Temple and Schur bounds for Cr₂Ni₂ as an open chain of 4

Sites 1, 4 are Cr³⁺ (s = 3/2); sites 2, 3 are Ni²⁺ (s = 1). H = Σ J Sᵢ·Sⱼ over 3 bonds (model values, cm⁻¹):
J = 12 on 1–2, 3–4
J = 11 on 2–3
Bound E(S), the lowest energy of total spin S, and find the ground state's spin.

Bounds are rounded outwards (lower ones down, upper ones up), and the squared elements w and the terms of Schur's sum are rounded up. Errors and differences come from the printed numbers.

With S(…) summing spins, H is H₀ = 12 S₁·S₂ + 12 S₃·S₄ plus V = 11 S₂·S₃. If S(1,2) and S(3,4) have spins a and b, H₀ has Kambe's levels ε = 6 a(a+1) + 6 b(b+1) − 69. Also 11 S₂·S₃ ≥ −11×1×(1 + 1) = −22.

By Weyl, a sector's nth level is at least its nth ε − 22; ρ is this bound for n = 2. Its first Kambe state has ⟨H⟩ = η ≥ E, where each bond of V adds J × projection factors × the dot product of the groups it joins. V's squared elements w to other states follow from 6j symbols, and only nonzero ones are listed. Temple gives E ≥ η − Σw/(ρ − η) if η < ρ. The Schur complement gives E ≥ L if L < ρ and Σ w/(ε − 22 − L) ≤ η − L.

S = 0, 3 multiplets: (a, b) = (1/2, 1/2) at ε = −60, (3/2, 3/2) at −24, (5/2, 5/2) at 36.
  η = −60 + 11×(−2/3)×(−2/3)×(−3/4) = −191/3, between −63.667 and −63.666, and ρ = −46.
  To (3/2, 3/2) at −24: w = 11²×25/18 < 168.1
  Temple: E ≥ −63.667 − 168.1/17.666 ≥ −73.19.
  Schur: L = −70.53 works, as 168.1/24.53 ≤ 6.853 ≤ 6.863.

S = 1, 7 multiplets: (a, b) = (1/2, 1/2) at ε = −60, (1/2, 3/2) at −42, (3/2, 1/2) at −42, (3/2, 3/2) at −24, …
  η = −60 + 11×(−2/3)×(−2/3)×(1/4) = −529/9, between −58.778 and −58.777, and ρ = −64.
  To (1/2, 3/2) at −42: w = 11²×20/81 < 29.88
  To (3/2, 1/2) at −42: w = 11²×20/81 < 29.88
  To (3/2, 3/2) at −24: w = 11²×125/162 < 93.37
  Temple fails, as η ≥ ρ.
  Schur: L = −71.03 works, as 29.88/7.03 + 29.88/7.03 + 93.37/25.03 ≤ 4.251 + 4.251 + 3.731 = 12.233 ≤ 12.252.

S = 2, 8 multiplets: (a, b) = (1/2, 3/2) at ε = −42, (3/2, 1/2) at −42, (3/2, 3/2) at −24, (1/2, 5/2) at −12, …
  η = −42 + 11×(−2/3)×(4/15)×(3/4) = −652/15, between −43.467 and −43.466. The lowest ε is degenerate, so Weyl's E ≥ −64 stands.

Diagonalization certifies −67.8496 ≤ E(0) ≤ −67.8495. Errors from that upper end, relative to η − E ≈ −63.666 + 67.8495 = 4.1835, with Schur and Ritz keeping the lowest Kambe states exactly:
  Weyl: ≥ −82 (338%)
  Temple: ≥ −73.19 (128%)
  1 state: ≥ −70.53 (64%), ≤ −63.666 (100%)
  2 states: ≥ −67.8552 (0.14%), ≤ −67.780 (1.7%)
Second-order perturbation theory, −63.666 − 168.1/36 ≈ −68.34, is too low by 12% of η − E.

For other spins Weyl gives E(3) ≥ −46 from (3/2, 3/2), E(4) ≥ −16 from (3/2, 5/2), E(5) ≥ 14 from (5/2, 5/2). That leaves S = 0 and 1 open. With every sector diagonalized, E(0) ≤ −67.8495 and any other spin has E ≥ −65.062, so 0 is lowest, by at least 2.7875 cm⁻¹.